7 repelling beads joined by 10 springs

Classical beads a to g move in three dimensions. Each of the springs ab, ad, ag, bc, be, bg, cd, ce, cg, ef has the energy r²/2, and each of the 21 pairs of beads adds 1/r, r being their distance. Springs can cross. Enclose the lowest energy E₀.

Bounds are rounded outwards (lower ones down, upper ones up), the best c down, and energies in other dimensions up. Gaps come from the printed bounds.

For any w > 0, 1/r ≥ m(w) − wr²/2 with m = (3/2)w^(1/3), and equality at w = 1/r³. Giving each pair a weight w leaves Σ m(w) plus a quadratic form in the positions, with the matrix Ω = L − L(w), where L is the springs' graph Laplacian and L(w) that of the weights. So Ω ⪰ 0 proves E₀ ≥ Σ m(w).

Equal weights. The degrees are 3, 4, 4, 2, 3, 1, 3, and det(λ − L) = λ(λ⁶ − 20λ⁵ + 158λ⁴ − 624λ³ + 1278λ² − 1250λ + 427). Its lowest nonzero root, 0.694, must cover the eigenvalue 7w of L(w), so w = 0.09914 (rounded down) and E₀ ≥ 14.57.

Paths. There are 10, 8, 3 pairs at graph distances D = 1, 2, 3. Try w = c/D³. By Cauchy–Schwarz a pair's r² is at most D times the sum of r² along a shortest path, so it loads each spring there by c/D², shared equally among such paths. The loads, divided by c, are
ef: 1 + 2/4 + 3/9 = 1.8333
be ce: 1 + (5/2)/4 + (3/2)/9 = 1.7917
cd: 1 + (7/3)/4 + 1/9 = 1.6944
ab: 1 + (11/6)/4 + 1/9 = 1.5694
cg: 1 + (4/3)/4 + (1/2)/9 = 1.3889
ad: 1 + (4/3)/4 = 1.3333
ag bc: 1 + (5/6)/4 = 1.2083
bg: 1 + (1/2)/4 + (1/2)/9 = 1.1806
Loads up to 1 keep Ω ⪰ 0, so c ≈ 0.5455. The unrounded c gives m ≈ 1.2256, 0.6128, 0.4085 and E₀ ≥ 18.38. Testing Ω directly allows c = 0.5942, for 18.91.

Free weights. E is convex in the Gram matrix of the beads, so its minimum in 6 dimensions is easy to find, and its unrounded distances give the best w, here rounded down.
pairs | D | r | w | m
ab | 1 | 1.231 | 0.536 | 1.2185
ad | 1 | 1.148 | 0.661 | 1.3066
ag | 1 | 1.044 | 0.879 | 1.4369
bc | 1 | 0.977 | 1.07 | 1.5342
be | 1 | 1.246 | 0.516 | 1.2031
bg | 1 | 1.015 | 0.956 | 1.4777
cd | 1 | 1.269 | 0.489 | 1.1818
ce | 1 | 1.264 | 0.495 | 1.1866
cg | 1 | 1.180 | 0.608 | 1.2707
ef | 1 | 1.234 | 0.532 | 1.2154
ac | 2 | 1.442 | 0.333 | 1.0397
ae | 2 | 2.364 | 0.0756 | 0.6343
bd | 2 | 1.775 | 0.178 | 0.8438
bf | 2 | 2.428 | 0.0698 | 0.6176
cf | 2 | 2.451 | 0.0679 | 0.6119
de | 2 | 2.425 | 0.0701 | 0.6185
dg | 2 | 1.657 | 0.219 | 0.9041
eg | 2 | 2.003 | 0.124 | 0.7480
af | 3 | 3.583 | 0.0217 | 0.4184
df | 3 | 3.585 | 0.0217 | 0.4184
fg | 3 | 3.192 | 0.0307 | 0.4697
Ω has the diagonal 0.494, 0.674, 0.937, 0.361, 1.187, 0.256, 0.183, and exact elimination finds only the positive pivots 0.494, 0.238, 0.1, 0.01, 0.07, 0.0008. So E₀ ≥ 20.355. Weights of 14 digits (<0.01 s) give 20.366795, and with the best of 150 descents in 3D,
20.366795 ≤ E₀ ≤ 20.366796.

Relative to the upper bound, the gap is 28% with equal weights, 9.8% with paths, 7.2% with the best c and under 0.0001% with free weights. The relaxed optimum spans 3 dimensions (numerically), with Σx² = 10.0, 1.57, 0.505 along its principal axes. The best energies found in 1D (23.5315) and in 2D (20.5416) obey the same bound.